Is there a complete gap above band 1 of a body-centred tetragonal lattice with space group I4/mmm?

An atom in the infinite continuum has H = −∇² + V with

V = 0.8 (cos x cos z + cos y cos z) − cos x cos y.

The coordinates are the phases bᵢ·r of the conventional cell's reciprocal basis, so ∇² = ∂x² + ∂y² + 0.75∂z², with energies in units of ħ²b₁²/2m. Reciprocal vectors G = (h, j, l) have integer entries with h + j + l even, and |G|² = h² + j² + 0.75l². Bound Δ = min E₂(k) − max E₁(k), over the whole Brillouin zone of the primitive cell.

Bounds are rounded outwards (lower ones down, upper ones up), and squared distances are rounded up. Percentages and bounds on Δ come from the printed numbers, unless marked “before rounding” or “by slope”.

Term by term, V ≥ v = −(0.8×2 + 1×1) = −2.6. Treated as separate oscillators (uncertified), the wells give Δ ≈ 1.6.

well at (in units of π) | per primitive cell | V | curvatures κ | quanta √(2κ) | lowest level
(0, 0, 1) | 1 | −2.60 | 1.20, 1.80, 1.80 | 1.55, 1.90, 1.90 | 0.08

Symmetry and time reversal leave 1/16 of the zone, a polyhedron with corners Γ = (0, 0, 0), (1/2, 1/2, 0), (1/2, 1/2, 1/2), (0, 0, 1), (7/8, 0, 0), (1/8, 0, 1), (7/8, 1/8, 0) and (1/8, 1/8, 1), where |k|² ≤ 25/32. Plane waves up to a cutoff give upper bounds. On the rest H(k) ≥ d(G) = (|G| − |k|max)² − 2.6. If every d exceeds 1.1, subtracting Σ V|G⟩⟨G|V/(d − 1.1) over them (Schur) gives a lower matrix, whose levels below 1.1 are lower bounds at every k. Where a coarse search puts the edges, the two matrices give:

G² up to | waves | least d | E₁ at (0, 0, 1) | E₂ at (1/2, 0, 1/2)
5 | 27 | (√5.75 − 0.884)² − 2.6 ≈ −0.3 | ≤ −0.181, no lower bound | ≤ 0.496, no lower bound
8 | 63 | (√9.75 − 0.884)² − 2.6 ≈ 2.4 | [−0.255, −0.243] | [0.4461, 0.4536]
14 | 145 | (√15.75 − 0.884)² − 2.6 ≈ 6.9 | [−0.24684, −0.24669] | [0.451405, 0.451482]

With 145 waves, the symmetry points and corners show that Δ ≤ 0.452 + 0.247 = 0.699:

k | levels for V = 0 | E₁ | E₂
Γ | 0, 7/4 (×8) | [−0.457, −0.456] | [1.047, 1.048]
(1/2, 0, 1/2) | 7/16 (×2) | [−0.328, −0.327] | [0.451, 0.452]
(1/2, 1/2, 0) | 1/2 (×2) | [−0.317, −0.316] | [0.572, 0.574]
(1/2, 1/2, 1/2) | 11/16 (×4) | [−0.305, −0.304] | [0.617, 0.618]
(0, 0, 1) | 3/4 (×2) | [−0.247, −0.246] | [0.541, 0.542]
(7/8, 0, 0) | 0.77 (×3) | [−0.253, −0.252] | [0.554, 0.555]
(7/8, 1/8, 0) | 25/32 (×4) | [−0.258, −0.257] | [0.566, 0.567]

In between, use that H(k) − |k|² is affine in k. Cut the domain into five cells and freeze the lowest state of each centre. Its energy is at least E₁ and convex in k, so the corners prove E₁ ≤ 0.062:

corners | top Ritz value there
Γ, (0, 0, 1), (1/8, 0, 1), (1/8, 1/8, 1) | −0.040, −0.166, −0.168, −0.161
Γ, (1/2, 1/2, 0), (1/2, 1/2, 1/2), (7/8, 1/8, 0) | −0.164, −0.246, −0.134, −0.059
Γ, (1/2, 1/2, 1/2), (1/8, 0, 1), (1/8, 1/8, 1) | −0.113, −0.099, −0.097, −0.117
Γ, (1/2, 1/2, 1/2), (7/8, 0, 0), (1/8, 0, 1) | −0.215, −0.112, 0.051, 0.062
Γ, (1/2, 1/2, 1/2), (7/8, 0, 0), (7/8, 1/8, 0) | −0.124, −0.090, −0.107, −0.126

For E₂, cut the domain afresh, and in each cell add to the lower matrix a large multiple of the projector on the centre's lowest state. That has rank one, so the least eigenvalue μ is still at most E₂. For any point c, μ − |k − c|² is concave in k, so its least value at the corners bounds the whole cell. With rounded entries this gives E₂ ≥ 0.058:

corners | μ there | c | squared distance to c | least difference
Γ, (0, 0, 1), (1/8, 0, 1), (1/8, 1/8, 1) | 0.694, 0.470, 0.480, 0.489 | (0.02, 0.02, 0.65) | 0.318, 0.093, 0.104, 0.114 | 0.375
Γ, (1/2, 1/2, 0), (1/2, 1/2, 1/2), (7/8, 1/8, 0) | 0.962, 0.523, 0.496, 0.550 | (0.64, 0.32, 0.27) | 0.567, 0.107, 0.092, 0.148 | 0.395
Γ, (1/2, 1/2, 1/2), (1/8, 0, 1), (1/8, 1/8, 1) | 0.773, 0.592, 0.430, 0.444 | (0.21, 0.13, 0.7) | 0.429, 0.251, 0.092, 0.075 | 0.338
Γ, (1/2, 1/2, 1/2), (7/8, 0, 0), (1/8, 0, 1) | 0.911, 0.533, 0.454, 0.336 | (0.47, 0, 0.54) | 0.440, 0.253, 0.383, 0.278 | 0.058
Γ, (1/2, 1/2, 1/2), (7/8, 0, 0), (7/8, 1/8, 0) | 0.926, 0.497, 0.538, 0.551 | (0.66, 0.26, 0.26) | 0.554, 0.127, 0.165, 0.116 | 0.370

Conversely, E₁ ≥ −0.24684 at (0, 0, 1) and E₂ ≤ 0.451482 at (1/2, 0, 1/2), so Δ ≤ 0.698322. The slack is the distance to that, as a share of its size. Now bisect the worst cell repeatedly, each half keeping its parent's bound if that is better. Here the corner values and distances aren't rounded. For comparison, the last column uses only that √(E + 2.6) has slope at most 1 in k, with at least as many cells.

cells | max E₁ ≤ | min E₂ ≥ | Δ ≥ | slack | time | Δ ≥, by slope
5 + 5 | 0.062 | 0.064 | 0.002 | 99.7% | 0.1 s | −3.483
8 + 8 | −0.040 | 0.340 | 0.380 | 46% | 0.2 s | −2.997
40 + 40 | −0.154 | 0.405 | 0.559 | 20% | 1.0 s | −1.347
200 + 200 | −0.2414 | 0.4513 | 0.6927 | 0.81% | 5.6 s | −0.391
800 + 200 | −0.24669 | 0.45131 | 0.69800 | 0.046% | 9.6 s | 0.114

So 0.69800 ≤ Δ ≤ 0.698322, and the gap is complete. Before rounding, the cutoff's uncertainty in the two levels behind the upper bound makes up 69% of this interval. Discarding the cells whose bounds rule them out puts the maximum within 0.14 of (0, 0, 1) and the minimum within 0.063 of (1/2, 0, 1/2), up to symmetry, so the gap is indirect. The oscillator estimate is about 2.3 times the gap.

The same proof at other depths gives:

V scaled by | max E₁ | min E₂ | Δ
0.25 | [0.638, 0.645] | [0.474, 0.479] | [−0.171, −0.159]
0.5 | [0.386, 0.389] | [0.497, 0.499] | [0.108, 0.113]
0.75 | [0.085, 0.089] | [0.490, 0.492] | [0.401, 0.407]
1 | [−0.24684, −0.24669] | [0.45131, 0.451482] | [0.69800, 0.698322]

The gap opens between 0.25 and 0.5 times this depth.